Casimir inequalities for a spin-½ Heisenberg strip with three sites, one square and four hexagons per cell

Each cell n ∈ ℤ has spins aₙ, bₙ and cₙ of length ½ (ħ = 1), and

H = Σₙ [aₙ·bₙ + bₙ·cₙ₊₁ + 2 (aₙ·cₙ + bₙ·bₙ₊₁ + cₙ·aₙ₊₂)].

Bound the ground-state energy per cell, e, in exact rationals by adding angular momenta.

Bounds and percentage ranges are rounded outwards (lower ends down, upper ends up). The gap and percentages come from the printed bounds.

Averaged over n, let x = ⟨aₙ·bₙ + bₙ·cₙ₊₁⟩/2, y = ⟨aₙ·cₙ⟩, z = ⟨bₙ·bₙ₊₁⟩ and u = ⟨cₙ·aₙ₊₂⟩, so that e = 2x + 2y + 2z + 2u. A block here is two groups of spins, with one coupling inside each and one between them. The pairs in a group of total length A add up to [A(A + 1) − Σs(s + 1)]/2, and groups of lengths A ≥ B have a scalar product in [−B(A + 1), AB]. A block's lowest level, averaged over its images under the lattice's symmetries, is a linear inequality on the means, and a linear program combines these.

Single bonds give x ≥ −3/4, y ≥ −3/4, z ≥ −3/4 and u ≥ −3/4, so e ≥ −3/2 − 3/2 − 3/2 − 3/2 = −6.

Blocks of three spins:
- b₁·(a₁ + c₂) ≥ −½×(1 + 1), so x ≥ −1/2 (the last optimum had −3/4).
- c₁·(a₁ + a₃) ≥ −½×(1 + 1), so y + u ≥ −1 (was −3/2).
- b₂·(b₁ + b₃) ≥ −½×(1 + 1), so z ≥ −1/2 (was −3/4).
Then e = 2x + 2(y + u) + 2z ≥ −1 − 2 − 1 = −4. An optimal point is x = −1/2, y = −1/2, z = −1/2, u = −1/2.

Blocks of four spins:
- a₃·(c₁ + b₃ + c₃) ≥ −½×(3/2 + 1), so x + y + u ≥ −5/4 (was −3/2).
Then e = 2(x + y + u) + 2z ≥ −5/2 − 1 = −7/2 = −3.5. An optimal point is x = −1/4, y = −3/4, z = −1/2, u = −1/4. Such blocks of five or six gain nothing in x, y, z and u alone.

All two-group blocks of up to six among nine consecutive spins (ordered a₁, b₁, c₁, a₂, …), with 17 unknowns, stay at −7/2.

From above, take products of blocks in which two groups at full length are coupled to their least total spin. The projection theorem gives the moments, and a bond between blocks has their product. Periods of 1, 2 and 3 cells were searched.
- Single spins, repeated every two cells: point a₁, b₂, c₂ up and b₁, c₁, a₂ down. Then x = −1/4, y = −1/4, z = −1/4 and u = −1/4, so e ≤ −2.
- Pairs, repeated every two cells: couple a₁ with c₁ to a singlet, so that ⟨a₁·c₁⟩ = −3/4; likewise b₁ with b₂; likewise a₂ with c₂. Then x = 0, y = −3/4, z = (−3/4 + 0)/2 = −3/8 and u = 0, so e ≤ −9/4 = −2.25.
- Up to five spins: nothing lower was found.

Numerically, weighted clusters of 13 spins certify e ≥ −3.157 (1 s for the best cluster tried), and a matrix-product state of bond dimension 32 certifies e ≤ −2.947 (1 s). The gap between the rational bounds −7/2 and −9/4 is 1.25, about 42% of |e| ≈ 2.947. By the numerical bounds, the rational lower bound's own error is 27 to 45% of that gap.

The matrix-product state has x = −0.241, y = −0.434, z = −0.396 and u = −0.402 (uncertified). Its excess over −7/2, which includes its own error, is the sum of each inequality's slack times its multiplier:

inequality | slack | multiplier | product
x + y + u ≥ −5/4 | 0.173 | 2 | 0.346
z ≥ −1/2 | 0.104 | 2 | 0.208

These products, from the rounded means, add up to 0.554.

With coupling J on the y, z and u bonds, e = 2x + Jy + Jz + Ju. Other blocks then matter too:
- b₁·(a₁ + b₂ + c₂) ≥ −½×(3/2 + 1), so 2x + z ≥ −5/4.
- b₂·(b₁ + a₂ + b₃ + c₃) ≥ −½×(2 + 1), so x + z ≥ −3/4.

J | optimal x, y, z, u | e ≥
0 to 1 | −1/2, −1/4, −1/4, −1/2 | −1 − J
1 to 4 | −1/4, −1/4, −1/2, −3/4 | −1/2 − (3/2)J